The 4dσ level of FBe¹²⁺ at R = 0.6 bohr

An electron in ℝ³ has H = −½Δ − 9/r_A − 4/r_B in atomic units, with A and B fixed 0.6 apart. In ξ = (r_A+r_B)/0.6 and η = (r_B−r_A)/0.6, 4dσ has axial angular momentum m = 0, one node in ξ and 2 nodes in η. We enclose the 4dσ eigenvalue E.

Bounds are rounded outwards (lower ones down, upper ones up). Gaps and percentages come from the printed numbers, unless stated otherwise.

At R = 0 the level is the 4d state of charge 13, at −169/32. 2sσ, 3pσ and 4dσ never cross, so at large R they end at −81/8 (n = 2 on A), −9/2 (n = 3 on A) and −81/32 (n = 4 on A), 4dσ with parabolic numbers n₁ = 1, n₂ = 2.

With E = −(50/9)p², 2r_Ar_B(H−E) splits into
X = −∂(ξ²−1)∂ + p²(ξ²−1) − 7.8ξ on ξ > 1 and Y = −∂(1−η²)∂ + p²(1−η²) − 3η on |η| < 1.
Let α be X's second eigenvalue, and β Y's third. Both grow with p, and they cancel at the p of 4dσ. So any p and λ with α ≥ λ ≥ −β prove E ≥ −(50/9)p², and the reverse inequalities prove the reverse.

For a lower bound take p = 1.05 and λ = −6.72, and put ν = 7.8/2p = 26/7 and x = 2.1(ξ−1). Expand in Laguerre functions, f = e^(−x/2) Σ cₖLₖ(x). X is the diagonal 4.2(k+1/2) − ν(ν−1) − 7.8, plus D†D with D = x d/dx + x/2 − 19/7. D†D is a sum of squares that link neighbouring k. Dropping the squares that reach k ≥ 4 can only lower X + 6.72. It leaves a diagonal tail ≥ 7.73 and this form, exact in the proof and rounded here:
−9.062c₀² − 4.862c₁² − 0.6616c₂² + 3.538c₃² + (2.714c₀ + c₁)² + (1.714c₁ + 2c₂)² + (0.7143c₂ + 3c₃)².
Gaussian elimination, here and below on the exact form, gives the pivots −1.69 (c₀), 3.43 (c₁), 0.417 (c₂), 1.52 (c₃). Each negative one counts an eigenvalue under λ, and with one negative pivot, α ≥ −6.72.

On series Σ (2l+1)uₗPₗ(η) of Legendre polynomials, Y − 6.72 has the form Σ [(2l+1)(l²+l−9.72)uₗ² + 3(l+1)(uₗ−uₗ₊₁)² + 1.1025(l+1)(l+2)(uₗ−uₗ₊₂)²/(2l+3)]. Dropping the squares that reach l ≥ 6 leaves a tail ≥ 32.28 and this symmetric 6×6 band matrix:
l | diagonal | to l+1 | to l+2 | pivot
0 | −5.985 | −3 | −0.735 | −5.99
1 | −12.84 | −6 | −1.323 | −11.3
2 | −0.975 | −9 | −1.89 | 1.91
3 | 40.73 | −12 | −2.45 | 4.52
4 | 121.4 | −15 | – | 28.9
5 | 240.5 | – | – | 216
With 2 negative pivots, β ≥ 6.72 and E ≥ −(50/9)(1.05)² ≥ −6.125.

For an upper bound keep every square, but set the coefficients with k ≥ 4 or l ≥ 6 to zero, which can only raise α and β. At p = 1.045, λ = −6.75 and ν = 780/209, X + 6.75 gives
−9.156c₀² − 4.976c₁² − 0.7962c₂² + 3.384c₃² + (2.732c₀ + c₁)² + (1.732c₁ + 2c₂)² + (0.7321c₂ + 3c₃)² + (−0.2679c₃)²,
with pivots −1.69 (c₀), 3.44 (c₁), 0.246 (c₂), −7.12 (c₃), so α < −6.75. Y − 6.75 gives Σ [(2l+1)(l²+l−9.75)uₗ² + 3(l+1)(uₗ−uₗ₊₁)² + 1.092025(l+1)(l+2)(uₗ−uₗ₊₂)²/(2l+3)]:
l | diagonal | to l+1 | to l+2 | pivot
0 | −6.022 | −3 | −0.7280 | −6.02
1 | −12.94 | −6 | −1.310 | −11.4
2 | −1.150 | −9 | −1.872 | 1.71
3 | 40.49 | −12 | −2.427 | −0.0671
4 | 124.1 | −15 | – | 6768
5 | 261.7 | – | – | 267
With 3 negative pivots, β < 6.75 and E < −6.066.

Keeping N Laguerre and L Legendre terms, and tuning p, gives these bounds on E. The spreads are the distances between the two bounds on α, and on β, at the true p.
N | L | α spread | β spread | lower | upper | gap/(−E) | time
0 | 0 | – | – | −12.5 | none | – | 5 ms
3 | 4 | 0.1 | 0.4 | −6.46 | −6.02 | 7.2% | 8 ms
4 | 6 | 0.0005 | 0.0007 | −6.11086 | −6.10991 | 0.016% | 7 ms
5 | 8 | 2×10⁻⁵ | 1×10⁻⁷ | −6.110184 | −6.110166 | 0.00029% | 8 ms
6 | 8 | 2×10⁻⁶ | 1×10⁻⁷ | −6.1101775 | −6.1101759 | 2.6×10⁻⁵% | 7 ms
8 | 8 | 4×10⁻⁸ | 1×10⁻⁷ | −6.11017691 | −6.11017679 | 2.0×10⁻⁶% | 7 ms
The first row, with no squares, solves 6p + 3.9/p − 15.21/p² = 4.8. With long cuts but one whole group of squares omitted, the bound is −9.04 without 3(1−η) (48% too low), −8.67 without D†D (42% too low) and −6.54 without p²(1−η²) (7.0% too low).

Uncertified, the eigenfunctions of X and Y for 4dσ have ⟨ξ⟩ = 2.300, ⟨ξ²⟩ = 7.840, ⟨η⟩ = −0.141 and ⟨η²⟩ = 0.540. So ⟨1/r_A⟩ = (10/3)(2.300 − 0.141)/(7.840 − 0.540) = 0.986, ⟨1/r_B⟩ = (10/3)(2.300 + 0.141)/(7.840 − 0.540) = 1.11. Their unrounded values give ⟨−½Δ⟩ = 7.22 and, by the virial theorem, dE/dR = −1.9.

Changing B's charge at R = 0.6, cuts that reach a gap of 0.01% before rounding give:
Z_B | p | N | L | E
0 | 0.68 | 4 | 7 | [−2.5313, −2.5312]
1 | 0.76 | 4 | 7 | [−3.2460, −3.2459]
2 | 0.86 | 4 | 7 | [−4.0843, −4.0840]
3 | 0.95 | 4 | 7 | [−5.0434, −5.0430]
4 | 1.0 | 4 | 7 | [−6.1104, −6.1099]
5 | 1.1 | 4 | 7 | [−7.2672, −7.2667]
6 | 1.2 | 4 | 7 | [−8.4980, −8.4975]